Lowest level of a nonomino with free, repulsive and attractive walls

A B · ·
C D E F
G H I ·

In the union of these 9 unit squares, a particle has the energy ∫|∇ψ|² + ∮αψ², so that ∂ψ/∂n + αψ = 0 on the boundary. Here α = −1.5 along the right of F; α = 0.5 along the right of I and the top of EF; and α = 0 (free, or Neumann) on every other wall. Bound the lowest eigenvalue λ, in the continuum, and decide its sign. Then bound the probabilities of some well-occupied squares.

Bounds, including those on probabilities, are rounded outwards (lower ones down, upper ones up). Gaps and the probabilities' ranges come from the printed numbers.

A constant ψ gives λ ≤ (0.5×3 − 1.5×1)/9 = 0. Along a straight run of squares, the energy per unit probability is at least the lowest level of an interval with the same length and end coefficients.

direction | runs | length | α at the ends | level ≥
along x | AB | 2 | 0, 0 | 0
along x | CDEF | 4 | −1.5, 0 | −2.251
along x | GHI | 3 | 0, 0.5 | 0.108
along y | ACG, BDH | 3 | 0, 0 | 0
along y | EI | 2 | 0, 0.5 | 0.185
along y | F | 1 | 0, 0.5 | 0.426

No square's two runs are cheaper than C's, so slicing gives λ ≥ −2.251.

From above, try a piecewise bilinear ψ with these corner values:

 0  0  0  ·  ·
 0  0  0  2 11
 0  0  0  2 14
 0  0  0  0  ·

Summed over A to I, ∫|∇ψ|² = (0 + 0 + 0 + 0 + 24 + 684 + 0 + 0 + 16)/6 = 362/3 and ∫ψ² = (0 + 0 + 0 + 0 + 48 + 2232 + 0 + 0 + 16)/36 = 574/9. The integral of ψ² is 157 where α = −1.5 and 155/3 where α = 0.5. So λ ≤ −801/574 ≤ −1.395.

Hersch's method gives each shared edge its own number p, and adds p∫ψ² over that edge to the energy on one side and −p∫ψ² on the other, which changes nothing in total. Each square then separates into intervals with these Robin coefficients at their ends (α at walls), and λ is at least the lowest square's level. The table gives each interval's two coefficients and its ground state, with rounded constants and coordinates measured within the square, and adds up the exact levels, each rounded down.

square | x ends: ground state | y ends: ground state | level ≥
A | (0, −1.02): cosh(1.22x) | (−0.26, 0): cosh(0.533(1−y)) | −1.480 − 0.285 = −1.765
B | (1.02, 0): cos(0.867(1−x)) | (−1.46, 0): cosh(1.59(1−y)) | 0.750 − 2.520 = −1.770
C | (0, −1.15): cosh(1.32x) | (−0.21, 0.26): sinh(0.0673(1−y) + 0.26) | −1.756 − 0.005 = −1.761
D | (1.15, −1.71): cosh(1.73x + 0.80) | (0.22, 1.46): cos(1.11y − 0.19) | −2.999 + 1.240 = −1.759
E | (1.71, −1.85): cosh(1.85x + 1.6) | (1.69, 0.5): cos(1.29y − 0.92) | −3.437 + 1.661 = −1.776
F | (1.85, −1.5): sinh(1.48x + 1.1) | (0, 0.5): cos(0.653y) | −2.200 + 0.426 = −1.774
G | (0, −1.24): cosh(1.40x) | (0, 0.21): cos(0.443y) | −1.962 + 0.196 = −1.766
H | (1.24, −1.23): sinh(1.23x + 2.7) | (0, −0.22): cosh(0.487y) | −1.511 − 0.238 = −1.749
I | (1.23, 0.5): cos(1.20x − 0.80) | (0, −1.69): cosh(1.79y) | 1.429 − 3.195 = −1.766

Hence λ ≥ −1.776, set by E. Subdividing tightens this. Each row below uses the optimal p on its grid for the lower bound, and Rayleigh–Ritz with piecewise biquadratic functions for the upper one. The best trial state's kinetic energy is 2.51. Graded parts grow as 1:3:5:… from both ends.

parts per side | numbers p | functions | lower | upper | gap/kinetic energy | time
1 | 11 | 51 | −1.773 | −1.732 | 1.6% | 6 ms
2 equal | 58 | 173 | −1.765 | −1.750 | 0.60% | 10 ms
4 graded | 260 | 633 | −1.7576 | −1.7536 | 0.16% | 20 ms
8 graded | 1096 | 2417 | −1.7553 | −1.7542 | 0.044% | 80 ms
16 graded | 4496 | 9441 | −1.75465 | −1.75438 | 0.011% | 0.4 s

The attraction pulls λ below zero, which the bilinear trial state is the first to prove.

Add a potential ±v where the ground state has probability P. As a trial state it gives λ(±v) ≤ λ ± vP, so with λ ≤ −1.75438, Hersch's lower bounds on λ(+v) and λ(−v) confine P.

place | v | λ(+v) ≥ | λ(−v) ≥ | proved range of P | best trial state
F | 0.2 | −1.56319 | −1.94709 | 95.5% to 96.4% | 96.0%
E | 0.5 | −1.73955 | −1.77195 | 2.9% to 3.6% | 3.2%